Rabi model with a Stark term: bounds on ⟨σz⟩

A doublet (σz = ±1, σ₊ = σ₋† = |↑⟩⟨↓|) couples to an untruncated oscillator a. In units of a's quantum,
H = a†a + 0.25σz + 0.5σz a†a + 0.6(a + a†)(σ₊ + σ₋).
Enclose ⟨σz⟩ in the lowest of the states that H connects to |0,↓⟩ (no quanta).

Bounds are rounded outwards (lower ones down, upper ones up), and pivots are rounded down. Widths come from the printed numbers.

aσ₊ annihilates |0,↓⟩, and a†σ₊ and a†σ₋ alternately generate |0,↓⟩, |1,↑⟩, |2,↓⟩, |3,↑⟩, |4,↓⟩, …. In this chain d(n) = ⟨n|H|n⟩ and β(n) = ⟨n−1|H|n⟩², counting sites from 0.
|2j,↓⟩: d(2j) = 2j − 0.25 − 0.5(2j) = j − 0.25, β(2j) = 0.36(2j).
|2j+1,↑⟩: d(2j+1) = (2j+1) + 0.25 + 0.5(2j+1) = 3j + 1.75, β(2j+1) = 0.36(2j+1).
Thus d = −0.25, 1.75, 0.75, 4.75, 1.75, 7.75, 2.75, 10.75, … and β = 0, 0.36, 0.72, 1.08, 1.44, 1.8, 2.16, 2.52, ….

The lowest state is a trial state for H + εσz, whose lowest level therefore obeys E(ε) ≤ E(0) + ε⟨σz⟩. So E(0) is needed from above, and E(±ε) from below. The state ψ = (100, −40, 34, −8, 5, −1) has Σψ² = 12846 and Σdψ² = −2500 + 2800 + 867 + 304 + 43.75 + 7.75 = 1522.5, and the links subtract 2(4000√0.36 + 1360√0.72 + 272√1.08 + 40√1.44 + 5√1.8) ≥ 7782.7, so ⟨H⟩ ≤ (1522.5 − 7782.7)/12846 ≤ −0.4873. Its own value of σz, (−10000 + 1600 − 1156 + 64 − 25 + 1)/12846 ≈ −0.741, is no bound.

For ε = 0.05, d(2j) = j − 0.3 and d(2j+1) = 3j + 1.8. For any weight q > 0, a link can lower the energy by at most qψ(n)² + (β/q)ψ(n−1)², by a completed square. So H ≥ diag R, with R(n) = d(n) − q(n) − β(n+1)/q(n+1) and q(0) = 0. The weights q(2j) = 0.4(2j) and q(2j+1) = 1.25(2j+1) give
R(2j) = j − 0.3 − 0.4(2j) − 0.288 = 0.2j − 0.588,
R(2j+1) = 3j + 1.8 − 1.25(2j+1) − 0.9 = 0.5j − 0.35.
Beyond site 5, R(n) ≥ R(6) = 0.012 ≥ x = −0.5254, so there the pivots of H − x, eliminated inwards by p(n) = d(n) − x − β(n+1)/p(n+1), are at least q(n). From q(6) = 2.4, rounding down:
p(5): 8.3254 − 2.16/2.4 → 7.4254
p(4): 2.2254 − 1.8/7.4254 → 1.9829
p(3): 5.3254 − 1.44/1.9829 → 4.5991
p(2): 1.2254 − 1.08/4.5991 → 0.9905
p(1): 2.3254 − 0.72/0.9905 → 1.5984
p(0): 0.2254 − 0.36/1.5984 → 0.0001
All are positive, so E(0.05) ≥ −0.5254.

For ε = −0.05, d(2j) = j − 0.2 and d(2j+1) = 3j + 1.7. The same q gives R(2j) = 0.2j − 0.488 and R(2j+1) = 0.5j − 0.45. Beyond site 5, R(n) ≥ R(6) = 0.112 ≥ x = −0.4509, and from q(6) = 2.4:
p(5): 8.1509 − 2.16/2.4 → 7.2509
p(4): 2.2509 − 1.8/7.2509 → 2.0026
p(3): 5.1509 − 1.44/2.0026 → 4.4318
p(2): 1.2509 − 1.08/4.4318 → 1.0072
p(1): 2.1509 − 0.72/1.0072 → 1.436
p(0): 0.2509 − 0.36/1.436 → 0.0002
So E(−0.05) ≥ −0.4509.

Hence ⟨σz⟩ ≥ (−0.5254 + 0.4873)/0.05 = −0.762 and ⟨σz⟩ ≤ (−0.4873 + 0.4509)/0.05 = −0.728. With more digits in the energies:
last site kept | ε | lower | upper | width/range of σz
2 | ±0.1 | −0.99 | −0.51 | 0.24
2 | ±0.01 | −2.89 | 1.39 | 2.1
2 | ±0.001 | −22.1 | 20.6 | 21
5 | ±0.1 | −0.767 | −0.721 | 0.023
5 | ±0.01 | −0.753 | −0.738 | 0.0075
5 | ±0.001 | −0.791 | −0.700 | 0.046
9 | ±0.1 | −0.766 | −0.722 | 0.022
9 | ±0.01 | −0.7477 | −0.7432 | 0.0023
9 | ±0.001 | −0.74567 | −0.74522 | 2.3e-4

The curvature −E″(0) ≈ 0.44 adds about 0.44|ε| to the width at small ε, while errors in the energies are divided by |ε|. From the row with last site 9 and ε = ±0.001, −0.74567 ≤ ⟨σz⟩ ≤ −0.74522.